Frustrating spins 3/2 and 7/2 on a centred tetrahedron

Sites 1, 2, 3, 4 have spin s = 7/2; site 5 has spin s = 3/2. H = Σ J Sᵢ·Sⱼ over 10 bonds:
J = 4 on 1–2, 1–3, 1–4
J = 3 on 2–5, 3–5, 4–5
J = x on 1–5, 2–3, 2–4, 3–4
As x rises from 0, bound the first point x* at which the ground state's total spin changes.

Bounds are rounded outwards (lower ones down, upper ones up), and the intercepts and slopes of the states' lines are rounded up. Percentages come from the printed bounds.

Write H = A + xB. For x ≤ 0, Lieb–Mattis applies to the sublattices {1,5} and {2,3,4}, of spins 7/2 + 3/2 = 5 and 3×7/2 = 21/2, so S = 11/2. Let E be the lowest energy with S = 11/2, and F that of the other 15 sectors. Certified diagonalization (<0.1 s) gives, at x = 0:
S | multiplets | energy ≥ | slope ⟨B⟩ ≤
3/2 | 98 | −138.751 | 6.001
5/2 | 132 | −157.251 | 13.501
7/2 | 154 | −175.751 | 22.001
9/2 | 164 | −194.251 | 31.501
11/2 | 162 | −212.751 | 42.001
13/2 | 148 | −189.751 | 41.672
15/2 | 126 | −163.005 | 41.351
17/2 | 100 | −132.403 | 41.093
The 8 sectors left out have energy ≥ −120.251.

Split B into solvable pieces, with S(…) summing spins:
  0.5 S(2,3,4)² ≥ 0.5×(1/2)×(3/2) = 0.375
  S₁·S₅ ≥ −(3/2)×(7/2 + 1) = −6.75
Subtract the squares' s(s+1) terms, 1.5×15.75 = 23.625. So B ≥ 0.375 − 6.75 − 23.625 = −30. By Weyl, F ≥ −194.251 − 30x while E's state at x = 0 gives E ≤ −212.749 + 42.001x, so x* ≥ 18.498/72.001 ≥ 0.256.

E and F are concave, so they lie above their chords and below their states' lines ⟨A⟩ + x⟨B⟩. The spin holds while one of E's lines is under F's chords, and has changed once one of F's lines is under E's chords. A coarse scan first finds the spin changed at x = 3, so start there.
x = 3: E ≥ −86.751 with line −212.749 + 42.001x, and F ≥ −121.751 (S = 1/2) with line −120.249 − 0.499x.
  −212.749 + 42.001x minus F's chord is −18.498 at 0 and 35.005 at 3, so x* ≥ 3×18.498/53.503 ≥ 1.03.
  S = 9/2's line from x = 0, −194.249 + 31.501x, minus E's chord is 18.502 at 0 and −12.995 at 3, so x* ≤ 3×18.502/31.497 ≤ 1.7623.
x = 1.5: E ≥ −149.751 with line −212.749 + 42.001x, and F ≥ −147.001 (S = 9/2) with line −194.249 + 31.501x.
  [0, 1.5] is safe: at worst, at 1.5, −149.747 < −147.001.
  −212.749 + 42.001x minus F's chord is −2.7465 at 1.5 and 35.005 at 3, so x* ≥ 1.5 + 1.5×2.7465/37.7515 ≥ 1.60.
x = 1.8: E ≥ −137.151 with line −212.749 + 42.001x, and F ≥ −137.551 (S = 9/2) with line −194.249 + 31.501x.
  −212.749 + 42.001x minus F's chord is −2.7465 at 1.5 and 0.4038 at 1.8, so x* ≥ 1.5 + 0.3×2.7465/3.1503 ≥ 1.7615.

So 1.7615 ≤ x* ≤ 1.7623. The width is 0.045% of the lower end, and Weyl's bound reached 15% of that end. To first order in x, S = 9/2 would cross at (−194.251 + 212.751)/(42.001 − 31.501) ≈ 1.76. Classical spins start to cant near 1.76. Further diagonalization finds a ground state with S = 9/2 at x = 1.77; S = 1/2 at x = 3, 4.5 and 6; S = 1/2 or 3/2 (tied to rounding) at x = 9; S = 3/2 at x = 15 and 30.